How many s, p, d, f and g electrons does Md¹³⁺ have?

The mendelevium ion Md¹³⁺ has 88 electrons and a fixed nucleus, with H = Σᵢ(−½∇ᵢ² − 101/rᵢ) + W (continuum, nonrelativistic, atomic units), where W sums 1/rᵢⱼ over 3828 pairs. Let n count the electrons with orbital angular momentum l. Bound ⟨n⟩ in an exact ground state, of energy E.

Bounds are rounded outwards (lower ones down, upper ones up). The gap and percentages come from the printed numbers.

The Hartree–Fock determinant [Xe] 4f¹⁴ 5d¹⁰ 5f⁹ 6s ⁷H° gives E ≤ −31983. So for any number t, a lower bound L on H + tn gives, in the ground state, t⟨n⟩ ≥ L − E ≥ L + 31983. Smearing the 88 electrons to Gaussians of width s lowers their repulsion, and their difference from a screening charge (charges q shaped like exp(−r²/a²)) has a positive Coulomb energy. Dropping that square gives Onsager's inequality W ≥ Σᵢu(rᵢ) − D, with u(r) = maxₛ[Σq erf(r/√(a² + s²))/r − 1/(√(2π)s)] and D = ΣΣqq′/√(π(a² + a′²)). That leaves independent electrons, whose lowest levels we add up. At t = 0, (q, a) = (3.2, 0.019), (13, 0.069), (33.8, 0.2), (37.6, 0.58) gives D ≤ 11565.94 (the unrounded sum of self-energies near 215, 977, 2279, 972 and cross terms near 656, 607, 234, 2344, 944, 2337). At a few radii, with one term for each Gaussian and the smeared electron's self-energy last, adding the terms as rounded:

r | best s | u(r) | screened charge 101 − ru
0.01 | 0.011 | 154 + 209 + 190 + 73 − 36 = 590 | 95.1
0.03 | 0.016 | 97 + 195 + 189 + 73 − 25 = 529 | 85.1
0.1 | 0.034 | 32.0 + 121.4 + 173.8 + 72.3 − 11.7 = 387.8 | 62.2
0.3 | 0.082 | 10.7 + 43.3 + 107.1 + 66.6 − 4.9 = 222.8 | 34.2
1 | 0.30 | 3.20 + 13.00 + 33.80 + 36.46 − 1.33 = 85.13 | 15.9
3 | 1.2 | 1.07 + 4.33 + 11.26 + 12.52 − 0.33 = 28.85 | 14.5

Lower bounds on the filled levels of −½∇² − 101/r + u are 1s² −4526.30, 2s² −814.10, 2p⁶ −792.85, 3s² −220.24, 3p⁶ −209.06, 3d¹⁰ −187.56, 4s² −65.83, 4p⁶ −60.36, 4d¹⁰ −49.94, 4f¹⁴ −35.27, 5s² −21.47, 5p⁶ −19.15, 5d¹⁰ −14.92, 5f¹⁰ −9.62, so E ≥ −20898.58 − 11565.94 ≥ −32465. That gap, 482 or 1.5% of the upper bound's size, gets divided by t, so t can't be small, while a large t distorts the atom.

The term tn shifts every level of one l by t, so t > 0 bounds the count from below and t < 0 from above. Each time the screening is refitted and the levels are refilled. An l that the determinant leaves empty is only lowered. The table has the best t of a round series, and, if that gives information, a smaller and a larger one.

l | t | L | count
s | 150 | −31428 | ≥ 3.7
s | 300 | −30696 | ≥ 4.2
s | 700 | −29096 | ≥ 4.1
s | −20 | −32800 | ≤ 40.9
s | −50 | −33726 | ≤ 34.9
s | −100 | −35786 | ≤ 38.1
p | 100 | −30866 | ≥ 11.1
p | 200 | −29666 | ≥ 11.5
p | 500 | −27750 | ≥ 8.4
p | −20 | −33142 | ≤ 58.0
p | −50 | −34500 | ≤ 50.4
p | −100 | −37309 | ≤ 53.3
d | 20 | −32004 | ≥ −1.1 (no information)
d | 50 | −31420 | ≥ 11.2
d | 100 | −30909 | ≥ 10.7
d | −20 | −33238 | ≤ 62.8
d | −50 | −34696 | ≤ 54.3
d | −100 | −37727 | ≤ 57.5
f | 20 | −32167 | ≥ −9.2 (no information)
f | 50 | −31910 | ≥ 1.4
f | 100 | −31910 | ≥ 0.7
f | −30 | −33498 | ≤ 50.5
f | −70 | −35278 | ≤ 47.1
f | −150 | −39958 | ≤ 53.2
g | −20 | −32709 | ≤ 36.3
g | −50 | −33593 | ≤ 32.2
g | −100 | −35889 | ≤ 39.1

With the s levels raised by 300, (q, a) = (3.1, 0.019), (12.8, 0.068), (32.1, 0.2), (39.5, 0.59) gives D ≤ 11152.46 and, per electron, the lower bounds 1s² −4238.21, 2p⁶ −802.92, 2s² −523.88, 3p⁶ −216.70, 3d¹⁰ −195.70, 4p⁶ −64.52, 4d¹⁰ −54.26, 4f¹⁴ −39.96, 5p⁶ −20.65, 5d¹⁰ −16.31, 5f¹⁴ −10.76, 6p² −8.88, so H + tn ≥ −19543.46 − 11152.46 ≥ −30696. Compared with t = 0, the filling has 4 more in 5f and 2 more in 6p, with 2 fewer in 3s, 2 fewer in 4s and 2 fewer in 5s. Hence the s count is ≥ (−30696 + 31983)/300 ≥ 4.2.

With the p levels lowered by 50, (q, a) = (4.3, 0.022), (17.2, 0.085), (41.2, 0.26), (23.7, 1.5) gives D ≤ 10224.10 and, per electron, the lower bounds 1s² −4543.12, 2p⁶ −861.15, 2s² −832.86, 3p⁶ −277.89, 3s² −239.15, 3d¹⁰ −206.52, 4p⁶ −127.76, 5p⁶ −83.33, 4s² −83.21, 4d¹⁰ −67.49, 6p⁶ −66.19, 7p⁶ −58.53, 8p⁶ −55.09, 9p⁶ −53.43, 4f¹² −53.16, so H + tn ≥ −24274.92 − 10224.10 ≥ −34500. Compared with t = 0, the filling has 6 more in 6p, 6 more in 7p, 6 more in 8p and 6 more in 9p, with 2 fewer in 4f, 2 fewer in 5s, 10 fewer in 5d and 10 fewer in 5f. Hence the p count is ≤ (−34500 + 31983)/(−50) ≤ 50.4.

With the f levels raised by 50, (q, a) = (3.7, 0.021), (16.2, 0.076), (25.5, 0.23), (41.4, 0.64) gives D ≤ 10272.81 and, per electron, the lower bounds 1s² −4550.69, 2s² −839.17, 2p⁶ −817.40, 3s² −244.65, 3p⁶ −233.69, 3d¹⁰ −212.79, 4s² −81.29, 4p⁶ −76.00, 4d¹⁰ −66.18, 5s² −28.29, 5p⁶ −25.81, 5d¹⁰ −21.28, 6s² −11.61, 6p⁶ −10.60, 5g¹⁶ −8.89, so H + tn ≥ −21637.14 − 10272.81 ≥ −31910. Compared with t = 0, the filling has 16 more in 5g, 2 more in 6s and 6 more in 6p, with 14 fewer in 4f and 10 fewer in 5f. Hence the f count is ≥ (−31910 + 31983)/50 ≥ 1.4.

Taking the best rows, and that each count lies between 0 and 88:

l | determinant | certified
s | 2 + 2 + 2 + 2 + 2 + 1 | 4.2 to 34.9
p | 6 + 6 + 6 + 6 | 11.5 to 50.4
d | 10 + 10 + 10 | 11.2 to 54.3
f | 14 + 9 | 1.4 to 47.1
g | 0 | 0.0 to 32.2

The lower bounds account for 28.3 of the 88 electrons, or 32%. The table shows a positive mean count for s, p, d and f, and leaves that open for g.